Bound states of a waveguide junction with three leads

· ↑ ·
A B ·
C D →
· ↓ ·

The lettered columns are 2 and 1 wide, and the rows, from the top, 2 and 1 high. Each arrow continues its row or column to infinity. With hard walls, bound the eigenvalues λₙ of −∇² below the continuum.

Bounds are rounded outwards (lower ones down, upper ones up). Gaps and binding energies come from the printed numbers.

The leads are 1 wide, so the continuum's edge is π² = 9.869604. Cutting off the leads and separating these pieces, with Neumann conditions on all sides that aren't entirely wall, can only lower any level that lies below the edge:

piece | size | hard on | levels/π²
AC | 2×3 | left, bottom, top | (1/4)² + (1/3)² = 25/144; (1/4)² + (2/3)² = 73/144; (3/4)² + (1/3)² = 97/144; too high: (3/4)² + (2/3)² = 145/144
B | 1×2 | right | (1/2)² + 0 = 1/4; (1/2)² + (1/2)² = 1/2; too high: (1/2)² + 1 = 5/4
D | 1×1 | no side | 0 + 0 = 0; too high: 0 + 1 = 1

With six values below 1, at most six levels lie there. Hard walls around ABCD (3×3, with 2/9, 5/9, 5/9 and 8/9) prove at least four.

Cut each lead off. A hard wall at the cut raises the levels. A Robin wall with the coefficient κ = √(t − ε), where t is that lead's threshold, can only lower any level that lies below the energy ε. With ε at the edge, finite elements (Lehmann–Goerisch from below, Ritz from above) bracket the count:

lead kept, in widths | Robin levels ≥ | hard levels ≤ | count | time
0 | 1.807, 3.206, 5.074, 6.340, 8.278, 10.61 | 2.194, 5.484, 5.484, 8.773, 10.97 | 4 to 5 | 0.3 s
1/2 | 2.110, 4.889, 5.284, 7.370, 8.865, 10.71 | 2.122, 5.050, 5.326, 7.830, 9.648, 10.85 | 5 | 0.3 s
3/2 | 2.116, 4.970, 5.304, 7.562, 9.061, 10.41 | 2.117, 4.973, 5.306, 7.585, 9.173, 10.78 | 5 | 0.4 s

Putting ε at each level gives the lower bounds below, and trial tails that decay at the rate κ give the upper ones. Binding is the edge minus the upper bound.

n | κ | lower | upper | binding/edge | gap/binding
1 | 2.784 | 2.11639 | 2.11640 | 78.6% | 0.00013%
2 | 2.212 | 4.97172 | 4.97191 | 49.6% | 0.0039%
3 | 2.136 | 5.30488 | 5.30491 | 46.3% | 0.00066%
4 | 1.515 | 7.57301 | 7.57311 | 23.3% | 0.0044%
5 | 0.871 | 9.11063 | 9.11077 | 7.69% | 0.018%

So exactly five levels lie below the edge. The maps give the trial probabilities in percent (uncertified), with the sign of ψ, or ± where both signs matter.

n = 1, with under 1% in the leads:
61 17
16  6

n = 2, with 4% in the leads:
±43 ±11
−12 −30

n = 3, with 1% in the leads:
±39 +34
−25  ±1

n = 4, with 11% in the leads:
±39 ±11
−14 +25

n = 5, with 24% in the leads:
±22 ±30
±14 +10